Two spinless fermions in a double well, in one dimension

Two spinless fermions (ħ = m = 1) move in the continuum on the whole line, in the potential v(x) = −3 exp(−(x + 1.25)²/0.5625) − 3.5 exp(−(x − 1.25)²/0.5625). They have the Gaussian repulsion w(r) = exp(−4r²). E is the lowest level, and E′ the second level.

Bounds, including those on v, orbital energies and Onsager's cost, are rounded outwards (lower ones down, upper ones up). Gaps come from the printed numbers.

Cutting the line at ±14 with Neumann conditions can only lower E, and v ≥ −0.001 outside. With one or two particles out there, their repulsion dropped and the rest bounded as below, the energy is at least −2.088 − 0.001 = −2.089 or −2 × 0.001 = −0.002. So a lower bound for |x| < 14 holds on the whole line, up to −2.089.

Inside the cuts, orbitals 1 to 4 have energies of at least −2.08782, −1.69202, −0.16924, 0.00641. Dropping w gives E ≥ −2.08782 − 1.69202 = −3.77984.

Onsager: w is positive definite, so the two particles with countercharges 0.6 and 0.6 at −1.25 and 1.25 have energy ≥ 0, self-terms included. In place of their repulsion, v gains 0.6w(|x + 1.25|) + 0.6w(|x − 1.25|), at a cost of ½(2 + 0.6² + 0.6²)w(0) + 0.36w(2.5) ≤ 1.361. The new levels inside the cuts give E ≥ −1.740 − 1.345 − 1.361 = −4.446, worse than dropping w.

A preliminary trial state gives E ≤ −3.77. Bazley's inequality w ≥ P[P(w + c)⁻¹P]⁻¹P − c holds for any projection P and shift c > 0. If P keeps the orbital products with energy under the cutoff −3.77 + c, all others stay at or above −3.77, and a finite matrix gives the bound. For the orbitals (1,2) alone, ⟨w⟩ ≈ 0.0376 − 0.0348 ≈ 0.0028 would become 1/0.66563 − 1.5 ≈ 0.0023 at c = 1.5. The cutoff −2.27 keeps one state and gives −3.778. The best trial state's main configurations in the first eight orbitals have these uncertified weights.
orbitals | energy | in that matrix's lowest state | in the best trial state
(1,2) | −2.08782 − 1.69202 = −3.77984 | 1.0000 | 1.0000
all others | – | under 0.0005 | under 0.0005

Rayleigh–Ritz with walls at ±14 gives upper bounds, and gaps are relative to w's effect, 0.00268.
c | cutoff | Neumann states | lower | upper | gap | time
1.5 | −2.27 | 1 | −3.77749 | −3.77702 | 18% | 20 ms
2 | −1.77 | 9 | −3.77741 | −3.77707 | 13% | 20 ms
3 | −0.77 | 27 | −3.77731 | −3.77708 | 8.6% | 30 ms
5 | 1.23 | 117 | −3.77724 | −3.77710 | 5.2% | 40 ms
10 | 6.23 | 433 | −3.777180 | −3.777137 | 1.6% | 0.20 s
20 | 16.23 | 1060 | −3.7771669 | −3.7771580 | 0.33% | 1.4 s
At the fixed cutoff 6.23, c = 0.5 gives −3.777636, c = 5 gives −3.777218, c = 10 gives −3.777180 and c = 11 gives only the omitted states' 6.23 − 11 = −4.77. Altogether −3.7771669 ≤ E ≤ −3.7771580.

The same method encloses the other state.
state | bound without w (inside the cuts) | main orbitals and weight | lower | upper | minus E
second level | −2.25706 | (1,3), 99% | −2.21735 | −2.21723 | [1.5598080, 1.5599369]

Other repulsions give:
w | E | E′ − E
0.1 exp(−4r²) | [−3.77956, −3.77954] | [1.52687, 1.52691]
0.25 exp(−4r²) | [−3.77914, −3.77913] | [1.53284, 1.53291]
0.5 exp(−4r²) | [−3.77847, −3.77845] | [1.54232, 1.54251]
1.5 exp(−4r²) | [−3.77596, −3.77586] | [1.57476, 1.57606]